Weighted clusters for the spin-1 XY model with single-ion anisotropy on a modulated triangular lattice, J = (0.5, 1, 0.6), Δ = 0, D = 1

Spins 1 sit on an infinite triangular lattice with a periodic pattern of couplings. Its 2D cell has two sites (A1, A2), and A2(0,1) is A2 shifted by (0,1) cells. Each cell's six bonds form three symmetry classes:
class 1, J₁ = 0.5: A1–A2, A1–A2(0,1) (making chains)
class 2, J₂ = 1: A1–A1(1,0), A2–A2(1,0) (making chains)
class 3, J₃ = 0.6: A1–A2(−1,0), A1–A2(−1,1) (making chains)
H = Σ J (SˣᵢSˣⱼ + SʸᵢSʸⱼ + Δ SᶻᵢSᶻⱼ) + D Σ (Sᶻᵢ)² counts each bond once, with Δ = 0, D = 1 and ħ = 1. Bound the ground-state energy per site, e.

Bounds are rounded outwards (lower ones down, upper ones up), and the levels in the term-by-term sum down. Unless stated otherwise, gaps and percentages come from the printed numbers.

Let t₁, t₂, t₃ be the means of ⟨SˣSˣ + SʸSʸ⟩ over each class, z₁, z₂, z₃ those of ⟨SᶻSᶻ⟩ over each class and q that of ⟨(Sᶻ)²⟩ over the sites. Then e = 0.5 t₁ + t₂ + 0.6 t₃ + q. One bond splits by its total Sᶻ, with levels ±√0.5, 0, −0.5, 0.5, 0 in class 1; ±√2, 0, −1, 1, 0 in class 2; ±√0.72, 0, −0.6, 0.6, 0 in class 3. (Sᶻ)² is 0 or 1. Term by term, e ≥ −0.7072 − 1.4143 − 0.8486 = −2.9701.

Any state bounds e from above. These repeat a unit along the given cell vectors, perhaps with commuting or disjoint gates on top, so that interval arithmetic can evaluate them on the infinite lattice.
optimized unit | repeated by | e ≤
ten unentangled spins | (5,0) (0,1) | −0.7157
one 10-site cluster | (5,0) (0,1) | −0.7703
two 10-site clusters joined by six 3-site and one 2-site gate | (5,0) (0,2) | −0.7886

For Anderson's cluster bound, spread one cell's total couplings, 1 for t₁, 2 for t₂, 1.2 for t₃, 0 for z₁, 0 for z₂, 0 for z₃ and 2 for q, over the matching terms in a cluster, to make an operator W. Averaged over its symmetry copies, ⟨W⟩ = 2e in the ground state, so e ≥ λ/2 for its lowest eigenvalue λ. The weights can be tuned, and other terms added with weights that cancel over equivalent places, since neither changes that average. These are five of 32 clusters tried with tuned weights, each the best trade-off of bound and simplicity in its size range, except IV, picked as a weaker contrast:
I, a triangle with one of its nine neighbours: A1, A2, A2(−1,0), A2(−2,0)
II, a triangle with two of its nine neighbours: A1, A2, A2(−1,0), A1(−1,0), A1(1,0)
III, a triangle with four of its nine neighbours: A1, A2, A2(−1,0), A1(−1,0), A1(1,0), A1(0,−1), A2(−2,0)
IV, A1 with five of its six neighbours and one further site: A1, A1(−1,0), A1(−2,0), A2(−1,0), A2(−1,1), A2, A2(0,1)
V, a triangle with six of its nine neighbours: A1, A2, A2(−1,0), A1(1,0), A1(0,−1), A2(1,0), A1(1,−1), A1(−1,0), A2(−2,0)

The table has certified lower bounds on e, with the number of free weights in brackets. The gap is from a row's best bound to the best trial state's energy, relative to 1.4553, that state's depth below the infinite-temperature energy 2/3.
cluster | sites | bonds by class | equal weights | tuned weights | added pair terms | added three-site terms | gap | seconds
I | 4 | 1+2+1 | −1.2067 | −0.9642 (5) | −0.9637 (6) | none free | 12% | 0.2
II | 5 | 2+3+2 | −1.0539 | −0.9335 (12) | −0.9316 (16) | −0.9244 (44) | 9.3% | 0.7
III | 7 | 3+4+4 | −1.0251 | −0.9001 (22) | −0.8941 (42) | −0.8838 (167) | 6.5% | 36
IV | 7 | 4+4+2 | −1.0780 | −0.9607 (10) | −0.9507 (19) | −0.9428 (57) | 11% | 6
V | 9 | 5+6+5 | −1.0170 | −0.8705 (34) | −0.8630 (80) | not run | 5.1% | 86
On V, tuned weights close 64% of the gap from −1.0170 and added pair terms 3.3%. The 5 sites of II beat the 7 of IV by 0.0184.

Number the sites of IV from 1 to 7. Each row's terms share its weight evenly.
for | terms | equal weight | mean in a ground state of that W | tuned weight
t₁ | 1–6, 1–7 | 0.5 | 0.398 | 0.225
t₁ | 2–4, 2–5 | 0.5 | −0.111 | 0.775
t₂ | 1–2 | 0.5 | −0.473 | 1.561
t₂ | 2–3 | 0.5 | −1.256 | 0.141
t₂ | 4–6, 5–7 | 1 | −1.066 | 0.298
t₃ | 1–4, 1–5 | 1.2 | −0.792 | 1.2
z₁ | 1–6, 1–7 | 0 | −0.002 | 0.07
z₁ | 2–4, 2–5 | 0 | −0.011 | −0.07
z₂ | 1–2 | 0 | −0.049 | −0.495
z₂ | 2–3 | 0 | −0.267 | 0.514
z₂ | 4–6, 5–7 | 0 | −0.187 | −0.019
z₃ | 1–4, 1–5 | 0 | −0.113 | 0
q | 1 | 2/7 | 0.292 | 1.056
q | 2 | 2/7 | 0.342 | 0.726
q | 3 | 2/7 | 0.304 | −0.058
q | 4, 5 | 4/7 | 0.336 | 0.303
q | 6, 7 | 4/7 | 0.212 | −0.027
Equal weights let t₂ be −1.256 on 2–3 but −0.473 on the equivalent 1–2. Tuning gives these two terms the weights 0.14 and 1.6, and both means become −1.057 in a mixture of the tuned W's lowest states. For total Sᶻ = 0, 1, 2, 3, 4, W's lowest levels are −1.9214, −1.9209, −1.8989, −1.8522, −1.6487, and no other sector goes below the least of them. With these rounded weights, interval Cholesky factorization proves W ≥ −1.9214, so e ≥ −0.9607.

That optimum still tells apart operators that the lattice makes equivalent. Added terms equalize the sets (a), (b) and (c) in turn, each the best of up to four tried, using four of the nine further free weights.
set | added terms | mean just before its turn | weight
(a) | SˣSˣ + SʸSʸ on 2–6, 2–7 | −0.044 | 0.093
(a) | SˣSˣ + SʸSʸ on 3–4, 3–5 | −0.576 | −0.093
(b) | Sᶻ₂Sᶻ₆, Sᶻ₂Sᶻ₇ | −0.003 | 0.193
(b) | Sᶻ₃Sᶻ₄, Sᶻ₃Sᶻ₅ | −0.014 | −0.193
(c) | (Sᶻ₁)²(Sᶻ₂)² | 0.164 | 0.113
(c) | (Sᶻ₂)²(Sᶻ₃)² | 0.162 | −0.03
(c) | (Sᶻ₄)²(Sᶻ₆)², (Sᶻ₅)²(Sᶻ₇)² | 0.156 | −0.083
The 17 earlier weights are now 0.261, 0.739, 1.506, 0.213, 0.281, 1.2, 0.019, −0.019, −0.443, 0.573, −0.13, 0, 0.817, 0.968, −0.049, 0.248, 0.016. With this rounding, W ≥ −1.9017, so e ≥ −0.9509, a gain of 0.0098. With unrounded weights, the three steps bring 91%, 7% and 2% of the gain. The table's −0.9507 comes from a separate certificate, with all 19 free weights tuned to seven decimals.

The best lower bound is the table's entry for V with added pair terms, whose certificate isn't printed. So −0.8630 ≤ e ≤ −0.7886, which is 0.0729 to 0.1473 below the unentangled state's −0.7157. Diagonalizing 10 sites with periods (3,1) (2,−1) gives an uncertified −0.7844, which the upper bound rules out for the infinite lattice.
uncertified mean | optimum of cluster V | best trial state | difference × coefficient in e
t₁ | 0.0197 | −0.0057 | −0.0127
t₂ | −0.9351 | −0.8260 | 0.1091
t₃ | −0.4401 | −0.5375 | −0.0584
z₁ | −0.0082 | −0.0022 | 0.0000
z₂ | −0.1029 | −0.0776 | 0.0000
z₃ | −0.0309 | −0.0270 | 0.0000
q | 0.3263 | 0.3627 | 0.0364
The last column adds up to 0.0744, which is cluster V's gap.

Retuning cluster III, without added terms, at other values of D gives these bounds, beside some of its uncertified means:
D | e ≥ | q
0.25 | −1.1823 | 0.44
0.5 | −1.0766 | 0.40
0.75 | −0.9825 | 0.35
1.25 | −0.8271 | 0.28
1.5 | −0.7622 | 0.24
2 | −0.6536 | 0.19
Used as a trial state at another D, the original ground state has energy e + (q)(D − 1), which can't be below that row's bound. Since e ≤ −0.7886, D = 2 gives q ≥ (−0.6536 + 0.7886)/1 ≥ 0.135 and D = 0.25 gives q ≤ (−1.1823 + 0.7886)/(−0.75) ≤ 0.525.